The ground-state spin of spins 3/2 on a polyhedron of 10 triangles and 10 quadrilaterals

All 17 sites have spin s = 3/2. H = Σ J Sᵢ·Sⱼ over 35 bonds:
J = 1 on the path 1–2–…–15, 1–4, 1–6, 2–7, 2–13, 2–15, 3–12, 4–6, 4–11, 4–12, 5–10, 6–8, 6–9, 8–14, 8–15, 8–17, 10–16, 10–17, 12–14, 12–16, 14–16, 14–17
Without diagonalizing, which total spin from 1/2 to 51/2 has the least energy E(S)? M is the total Sᶻ.

Bounds, including those in the coupled state's steps, are rounded outwards (lower ones down, upper ones up). Differences and the percentage come from the printed bounds.

Lieb–Mattis fails on the loop 1–4–6–1, with its 3 antiferromagnetic bonds. A best collinear state turns 2, 4, 6, 8, 10, 12, 14 down and frustrates 4–6, 4–12, 6–8, 8–14, 12–14, for an energy −78.75 + 2×11.25 = −56.25 and |M| = 9/2.

S(A) sums the spins on the sites A, and a ⊗ b → c gives the sizes of two spins and of their sum. In a coupled state Sᵢ acts as gᵢS(A) (projection theorem), with g = 1 at first. Joining A to B adds the energy K times the product S(A)·S(B), where K = Σ J gᵢgⱼ over the bonds between them:
  Align S(1,5) to 3: g = 1/2.
  Align S(2,4,10,14) to 6: g = 1/4.
  Align S(3,11,13,16) to 6: g = 1/4.
  Align S(7,9,15,17) to 6: g = 1/4.
  S(7,9,15,17) with S₈, 6 ⊗ 3/2 → 9/2: product (24.75 − 42 − 3.75)/2 = −10.5, K = 4×1×(1/4) = 1, energy −10.5; g scales by (42 − 10.5)/24.75 = 14/11 and −3/11.
  S(1,5) with S(7,8,9,15,17), 3 ⊗ 9/2 → 15/2: product (63.75 − 12 − 24.75)/2 = 13.5, K = 0, energy 0; g scales by (12 + 13.5)/63.75 = 2/5 and 3/5.
  S(3,11,13,16) with S₁₂, 6 ⊗ 3/2 → 9/2: product (24.75 − 42 − 3.75)/2 = −10.5, K = 4×1×(1/4) = 1, energy −10.5; g scales by (42 − 10.5)/24.75 = 14/11 and −3/11.
  S(1,5,7,8,9,15,17) with S₆, 15/2 ⊗ 3/2 → 6: product (42 − 63.75 − 3.75)/2 = −12.75, K = 2×1×(1/5) + 2×1×(21/110) + 1×(−9/55) = 34/55, energy −867/110; g scales by (63.75 − 12.75)/42 = 17/14 and −3/14.
  S(1,5…9,15,17) with S(3,11,12,13,16), 6 ⊗ 9/2 → 21/2: product (120.75 − 42 − 24.75)/2 = 27, K = 0, energy 0; g scales by (42 + 27)/120.75 = 4/7 and 3/7.
  S(1,3,5…9,11,12,13,15,16,17) with S(2,4,10,14), 21/2 ⊗ 6 → 9/2: product (24.75 − 120.75 − 42)/2 = −69, K = 4×1×(34/245)×(1/4) + 8×1×(3/22)×(1/4) + 1×(−6/49)×(1/4) + 6×1×(51/385)×(1/4) + 1×(−306/2695)×(1/4) + 2×1×(−9/77)×(1/4) = 1328/2695, energy < −34.0007.
So min E ≤ −2×10.5 − 867/110 − 34.0007 < −62.882, with S = 9/2. A matrix-product state certifies E(9/2) ≤ −65.994. Any sector with a lower bound above that is out.

Split H − (45/8)M into solvable pieces and their symmetry images, whose minima add up to a lower bound. M′ is a piece's own M:
  (9/20) S₂·S(1,13) − (9/8)M′ is least at 3/2 ⊗ 3 → 3/2: (9/20)×(−6) − (9/8)×(3/2) = −351/80 [10 images]
  (1/10) S₂·S(1,3,7,13,15) is least at 3/2 ⊗ 15/2 → 6: (1/10)×(−51/4) = −51/40; likewise S₁₀·S(5,9,11,16,17)
  (1/2) S₄·S(1,5) − (21/16)M′ is least at 3/2 ⊗ 3 → 5/2: (1/2)×(−7/2) − (21/16)×(5/2) = −161/32 [10 images]
  (1/4) S(1,4,6)² − (3/4)M′ is least at spin 1/2: (1/4)×(3/4) − (3/4)×(1/2) = −3/16 [10 images]
Bonds in several pieces get their full J: 2×9/20 + 1/10 = 1 on 1–2; 2×1/2 = 1 on 1–4, 4–6 (and bonds equivalent by symmetry). The pieces' fields total 2×21/16 + 2×9/8 + 3/4 = 45/8 on 1, 3, 5, 7, 9, 11, 13, 15, 16, 17; 5×9/8 = 45/8 on 2, 10; 2×21/16 + 4×3/4 = 45/8 on 4, 6, 8, 12, 14. Subtract the squares' s(s+1) terms, 225/8. The sum is −10×351/80 − 2×51/40 − 10×161/32 − 10×3/16 − 225/8 = −10139/80, so at M = S, E(S) ≥ −10139/80 + (45/8)S. That reaches −65.994 at S ≈ 10.80, and excludes S ≥ 23/2.

A moment bound minimizes ⟨H⟩ requiring only ⟨O†O⟩ ≥ 0 for spin polynomials O of a given degree (at degree 3, scalars and vectors on connected sites), and that S² acts as S(S+1) in the moments used. Optimality adds two facts about a sector's lowest state: ⟨[H, Sᵢ·Sⱼ×Sₖ]⟩ = 0, and ⟨[O, [H, O]]⟩ ≥ 0 for O = Σ c Sᵢ·Sⱼ. Certified bounds on E(S) (costs are for S = 9/2), with a dash where one wasn't run:
S | multiplets | degree 1 (14 moments, <0.1 s) ≥ | degree 2 (564, 1 s) ≥ | + optimality (564, 2 s) ≥ | + degree 3 (4080, 35 s) ≥ | trial ≤
1/2 | 6.5×10⁷ | −76.607 | −56.929 | – | – | –
3/2 | 1.2×10⁸ | −80.272 | −59.121 | – | – | –
5/2 | 1.6×10⁸ | −83.794 | −61.446 | – | – | –
7/2 | 1.9×10⁸ | −87.301 | −63.848 | −63.794 | −63.445 | −63.174
9/2 | 1.9×10⁸ | −90.817 | −66.277 | −66.244 | −66.040 | −65.994
11/2 | 1.8×10⁸ | −93.693 | −65.532 | −65.418 | −64.939 | −64.572
13/2 | 1.6×10⁸ | −92.867 | −63.857 | – | – | –
15/2 | 1.3×10⁸ | −91.226 | −61.371 | – | – | –
17/2 | 9.7×10⁷ | −88.786 | −58.099 | – | – | –
19/2 | 6.9×10⁷ | −85.561 | −54.079 | – | – | –
21/2 | 4.6×10⁷ | −81.558 | −49.395 | – | – | –
The spins not listed are already excluded.

Degree 1 removes none; degree 2 removes S = 1/2 to 7/2 and 11/2 to 21/2. E(9/2) is enclosed to 0.046 (0.070% of 65.994). So the ground state has S = 9/2, as the collinear state suggests. The lowest level of another spin lies between −64.939 + 65.994 = 1.055 and −64.572 + 66.04 = 1.468 higher.

Uncertified mean ⟨Sᶻᵢ⟩ at M = S = 9/2 in the last relaxation (trial state in brackets): 1.24 (1.24) on {1,3,5,7,9,11,13,15,16,17}, −1.18 (−1.19) on {2,10}, −1.11 (−1.11) on {4,6,8,12,14}. Over all sites they add up to M, apart from rounding.